Inner projections for two particles on a sphere, with inverse-quartic repulsion

Two spin-½ fermions on the surface of a sphere in ℝ³ have H = −½(∇₁² + ∇₂²) + V, with V = 8/r⁴ along the chord r, for unit radius. E is the lowest level of symmetry ³D°, whose states are functions of r times (x₁y₂ − x₂y₁)(z₁ + z₂) + (x₁z₂ − x₂z₁)(y₁ + y₂).

Bounds are rounded outwards (lower ones down, upper ones up). Gaps come from the printed numbers.

Write the state as f(r) times the free state with orbital momenta 1 and 2. On f, H = 4 + K + V, and means ⟨…⟩ have the weight r³(4 − r²)² on [0, 2]. Here Krᵏ = ¼k(k + 8) rᵏ − k(k + 2) rᵏ⁻², so Kr = −3/r + (9/4)r and Kr² = −8 + 5r². Its levels are 0, 5, 12, … ⟨Krᵏ⟩ = 0 and ⟨r⟩ = 128/105 give ⟨r⁻¹⟩ = 32/35, ⟨r²⟩ = 8/5, ⟨r³⟩ = 512/231, ⟨r⁴⟩ = 16/5, ⟨r⁵⟩ = 2048/429, ⟨r⁶⟩ = 256/35, ⟨r⁷⟩ = 8192/715 and ⟨r⁸⟩ = 128/7.

Schwarz's inequality gives V ≥ |g⟩⟨g|/⟨g²/V⟩ for any g. Choosing g = (K − ε)f makes this weaker repulsion solvable: it lifts as many of K's levels above ε as the quadratic form G = ⟨fg⟩ + ⟨g²/V⟩ has negative directions. Try f = 1, with Kf = 0 and 1/V = r⁴/8:
⟨r⁴f²⟩ = ⟨r⁴⟩ = 16/5.
So G = (2/5)ε² − ε, negative from 0 to 2.500. Hence E − 4 ≥ 2.500.

At ε = 3.318, one level must be lifted:
f = 1 − 0.67r − 2.6r²
g = 2.01/r + 17.482 + 0.71556r − 4.3732r²
⟨fg⟩ ≈ ⟨2.01/r + 16.1353 − 16.22338r − 50.305825r² + 1.069588r³ + 11.37032r⁴⟩ ≈ −43.53767
⟨g²/V⟩ ≈ ⟨0.5050125r² + 8.784705r³ + 38.562109r⁴ + 0.92982198r⁵ − 19.049067r⁶ − 0.78232175r⁷ + 2.3906098r⁸⟩ ≈ 43.53686.
G ≈ −0.00081 < 0, so E − 4 ≥ 3.318. Bazley's projection on 1, 2, 4, 8 and 16 of K's eigenfunctions gives 2.500, 3.316, 3.3303, 3.33908 and 3.3392594.

Building f from the first n of 1, r, r², …, with Rayleigh–Ritz in r, r², r³, …, encloses E − 4. Gaps are relative to V's shift of this level, about 3.34.
n | lower | upper | gap | time
2 | 3.16 | 3.37 | 6.3% | 10 ms
3 | 3.318 | 3.362 | 1.3% | 10 ms
4 | 3.3379 | 3.3431 | 0.16% | 10 ms
6 | 3.33878 | 3.33971 | 0.028% | 20 ms
8 | 3.339243 | 3.339277 | 0.0010% | 30 ms
12 | 3.33926074 | 3.33926145 | 2.1×10⁻⁵% | 60 ms
16 | 3.339261139 | 3.339261158 | 5.7×10⁻⁷% | 0.11 s
So 7.339261139 ≤ E ≤ 7.339261158.